Solvable potentials from below for a quartic-plus-sextic potential in two dimensions

(a) A particle in two dimensions has H = −∇² + V with V = 2r⁶ + r⁴/2 (ħ²/2m = 1). E₀ < E₁ < … are its levels among radial states. Bound the first levels from below, each by its own solvable potential, and enclose the spacing E₁ − E₀.
(b) E₀ < E₁ < … are its levels with angular momentum ℓ = 1. The rest is as in (a).
(c) E₀ < E₁ < … are its levels with angular momentum ℓ = 3. The rest is as in (a).

Bounds are rounded outwards (lower ones down, upper ones up). Percentages and bounds on E₁ − E₀ come from the rounded numbers as printed.

(a) Here ∇²ψ = ψ″ + ψ′/r, with weight r.

By the min–max principle, V ≥ V₀ + C everywhere puts each level at least C above the matching level of V₀. The best V₀ can differ for each n.

Level n = 0. The harmonic potential V₀ = 9r²/4 has levels eₙ = (3/2)(4n + 2). Since
  V − V₀ + 4/5 = 2r⁶ + r⁴/2 − 9r²/4 + 4/5 = 2r²(r² − 1/2)² + (5/2)(r² − 11/20)² + 7/160 ≥ 0
min–max gives E₀ ≥ 3 − 4/5 = 11/5.

Level n = 1. The harmonic potential V₀ = 9r² has levels eₙ = 3(4n + 2). Since
  V − V₀ + 27/4 = 2r⁶ + r⁴/2 − 9r² + 27/4 = (r² − 1)²(2r² + 1/2) + 4(r² − 5/4)² ≥ 0
min–max gives E₁ ≥ 18 − 27/4 = 45/4.

Level n = 2. The harmonic potential V₀ = 16r² has levels eₙ = 4(4n + 2). Since
  V − V₀ + 97/6 = 2r⁶ + r⁴/2 − 16r² + 97/6 = (r² − 3/2)²(2r² + 1/2) + 6(r² − 19/12)² ≥ 0
min–max gives E₂ ≥ 40 − 97/6 = 143/6.

Upper bounds. The eigenvalues of H on any two-dimensional subspace, its Ritz values, lie above E₀ and E₁ in turn. Take φ = e^(−7r²/4) and the orthogonal χ = (r² − 2/7)φ. Matrix elements are taken as (g, Hh) = ∫(g′h′ + Vgh). Averaging over the normalized φ², ⟨rⁿ⁺²⟩/⟨rⁿ⟩ = (n + 2)/7, so ⟨r²⟩ = 2/7, ⟨r⁴⟩ = 8/49, ⟨r⁶⟩ = 48/343, ⟨r⁸⟩ = 384/2401 and ⟨r¹⁰⟩ = 3840/16807. Then
  (φ, Hφ) = ⟨2r⁶ + r⁴/2 + 49r²/4⟩ = 96/343 + 4/49 + 7/2 = 2649/686
  (φ, Hχ) = ⟨2r⁸ − r⁶/14 + 339r⁴/28 − 21r²/2⟩ = 768/2401 − 24/2401 + 678/343 − 3 = −1713/2401
  (χ, Hχ) = ⟨2r¹⁰ − 9r⁸/14 + 2377r⁶/196 − 1027r⁴/49 + 9r²⟩ = 7680/16807 − 1728/16807 + 28524/16807 − 8216/2401 + 18/7 = 20182/16807
  ‖χ‖² = ⟨r⁴ − 4r²/7 + 4/49⟩ = 8/49 − 8/49 + 4/49 = 4/49
The Ritz values solve (E − 2649/686)(E − 10091/686) = 2934369/470596, so E₀ ≤ 65/7 − √((3721/686)² + 2934369/470596) < 3.4 and E₁ ≤ 65/7 + √((3721/686)² + 2934369/470596) < 15.3.

So 2.2 ≤ E₀ ≤ 3.4 and 11.2 ≤ E₁ ≤ 15.3, which gives 7.8 ≤ E₁ − E₀ ≤ 13.1. Numerically (not certified) the levels are 3.28, 14.76 and 31.20, so the lower bounds 2.2, 11.2 and 23.8 miss by 9.4%, 31% and 64% of the first spacing.

(b) Writing ψ = re^(iθ)f(r) makes f a radial function in 4 dimensions, with ∇²f = f″ + 3f′/r and weight r³.

Level n = 0. The harmonic potential V₀ = 4r² has levels eₙ = 2(4n + 4). Since
  V − V₀ + 123/64 = 2r⁶ + r⁴/2 − 4r² + 123/64 = (r² − 3/4)²(2r² + 41/12) + r⁴/12 ≥ 0
min–max gives E₀ ≥ 8 − 123/64 = 389/64.

Level n = 1. The harmonic potential V₀ = 9r² has levels eₙ = 3(4n + 4). Since
  V − V₀ + 27/4 = 2r⁶ + r⁴/2 − 9r² + 27/4 = (r² − 1)²(2r² + 1/2) + 4(r² − 5/4)² ≥ 0
min–max gives E₁ ≥ 24 − 27/4 = 69/4.

Level n = 2. The harmonic potential V₀ = 16r² has levels eₙ = 4(4n + 4). Since
  V − V₀ + 65/4 = 2r⁶ + r⁴/2 − 16r² + 65/4 = (r² − 3/2)²(2r² + 9/2) + 2(r² − 7/4)² ≥ 0
min–max gives E₂ ≥ 48 − 65/4 = 127/4.

Upper bounds. Take φ = r^(1/3) e^(−2r²) and the orthogonal χ = (r² − 7/12)φ. Averaging over the normalized φ², ⟨rⁿ⁺²⟩/⟨rⁿ⟩ = (3n + 14)/24, so ⟨1/r²⟩ = 3, ⟨r²⟩ = 7/12, ⟨r⁴⟩ = 35/72, ⟨r⁶⟩ = 455/864, ⟨r⁸⟩ = 455/648 and ⟨r¹⁰⟩ = 8645/7776. Then
  (φ, Hφ) = ⟨2r⁶ + r⁴/2 + 16r² − 8/3 + 1/(9r²)⟩ = 455/432 + 35/144 + 28/3 − 8/3 + 1/3 = 224/27
  (φ, Hχ) = ⟨2r⁸ − 2r⁶/3 + 377r⁴/24 − 20r² + 7/3 − 7/(108r²)⟩ = 455/324 − 455/1296 + 13195/1728 − 35/3 + 7/3 − 7/36 = −161/192
  (χ, Hχ) = ⟨2r¹⁰ − 11r⁸/6 + 1159r⁶/72 − 10703r⁴/288 + 70r²/3 − 49/27 + 49/(1296r²)⟩ = 8645/3888 − 5005/3888 + 527345/62208 − 374605/20736 + 245/18 − 49/27 + 49/432 = 33775/10368
  ‖χ‖² = ⟨r⁴ − 7r²/6 + 49/144⟩ = 35/72 − 49/72 + 49/144 = 7/48
The Ritz values solve (E − 224/27)(E − 4825/216) = 3703/768, so E₀ ≤ 6617/432 − √((337/48)² + 3703/768) < 8.0 and E₁ ≤ 6617/432 + √((337/48)² + 3703/768) < 22.7.

So 6.0 ≤ E₀ ≤ 8.0 and 17.2 ≤ E₁ ≤ 22.7, which gives 9.2 ≤ E₁ − E₀ ≤ 16.7. Numerically (not certified) the levels are 7.85, 22.19 and 40.62, so the lower bounds 6.0, 17.2 and 31.7 miss by 13%, 35% and 62% of the first spacing.

(c) Writing ψ = r³e^(3iθ)f(r) makes f a radial function in 8 dimensions, with ∇²f = f″ + 7f′/r and weight r⁷.

Level n = 0. The harmonic potential V₀ = 9r² has levels eₙ = 3(4n + 8). Since
  V − V₀ + 27/4 = 2r⁶ + r⁴/2 − 9r² + 27/4 = (r² − 1)²(2r² + 1/2) + 4(r² − 5/4)² ≥ 0
min–max gives E₀ ≥ 24 − 27/4 = 69/4.

Level n = 1. The harmonic potential V₀ = 16r² has levels eₙ = 4(4n + 8). Since
  V − V₀ + 97/6 = 2r⁶ + r⁴/2 − 16r² + 97/6 = (r² − 3/2)²(2r² + 1/2) + 6(r² − 19/12)² ≥ 0
min–max gives E₁ ≥ 48 − 97/6 = 191/6.

Level n = 2. The harmonic potential V₀ = 25r² has levels eₙ = 5(4n + 8). Since
  V − V₀ + 257/8 = 2r⁶ + r⁴/2 − 25r² + 257/8 = (r² − 2)²(2r² + 13/2) + 2(r² − 7/4)² ≥ 0
min–max gives E₂ ≥ 80 − 257/8 = 383/8.

Upper bounds. Take φ = r e^(−5r²/2) and the orthogonal χ = (r² − 1)φ. Averaging over the normalized φ², ⟨rⁿ⁺²⟩/⟨rⁿ⟩ = (n + 10)/10, so ⟨1/r²⟩ = 5/4, ⟨r²⟩ = 1, ⟨r⁴⟩ = 6/5, ⟨r⁶⟩ = 42/25, ⟨r⁸⟩ = 336/125 and ⟨r¹⁰⟩ = 3024/625. Then
  (φ, Hφ) = ⟨2r⁶ + r⁴/2 + 25r² − 10 + 1/r²⟩ = 84/25 + 3/5 + 25 − 10 + 5/4 = 2021/100
  (φ, Hχ) = ⟨2r⁸ − 3r⁶/2 + 49r⁴/2 − 45r² + 13 − 1/r²⟩ = 672/125 − 63/25 + 147/5 − 45 + 13 − 5/4 = −497/500
  (χ, Hχ) = ⟨2r¹⁰ − 7r⁸/2 + 26r⁶ − 159r⁴/2 + 74r² − 16 + 1/r²⟩ = 6048/625 − 1176/125 + 1092/25 − 477/5 + 74 − 16 + 5/4 = 19497/2500
  ‖χ‖² = ⟨r⁴ − 2r² + 1⟩ = 6/5 − 2 + 1 = 1/5
The Ritz values solve (E − 2021/100)(E − 19497/500) = 247009/50000, so E₀ ≤ 14801/500 − √((1174/125)² + 247009/50000) < 20.0 and E₁ ≤ 14801/500 + √((1174/125)² + 247009/50000) < 39.3.

So 17.2 ≤ E₀ ≤ 20.0 and 31.8 ≤ E₁ ≤ 39.3, which gives 11.8 ≤ E₁ − E₀ ≤ 22.1. Numerically (not certified) the levels are 19.84, 38.76 and 60.77, so the lower bounds 17.2, 31.8 and 47.8 miss by 14%, 37% and 69% of the first spacing.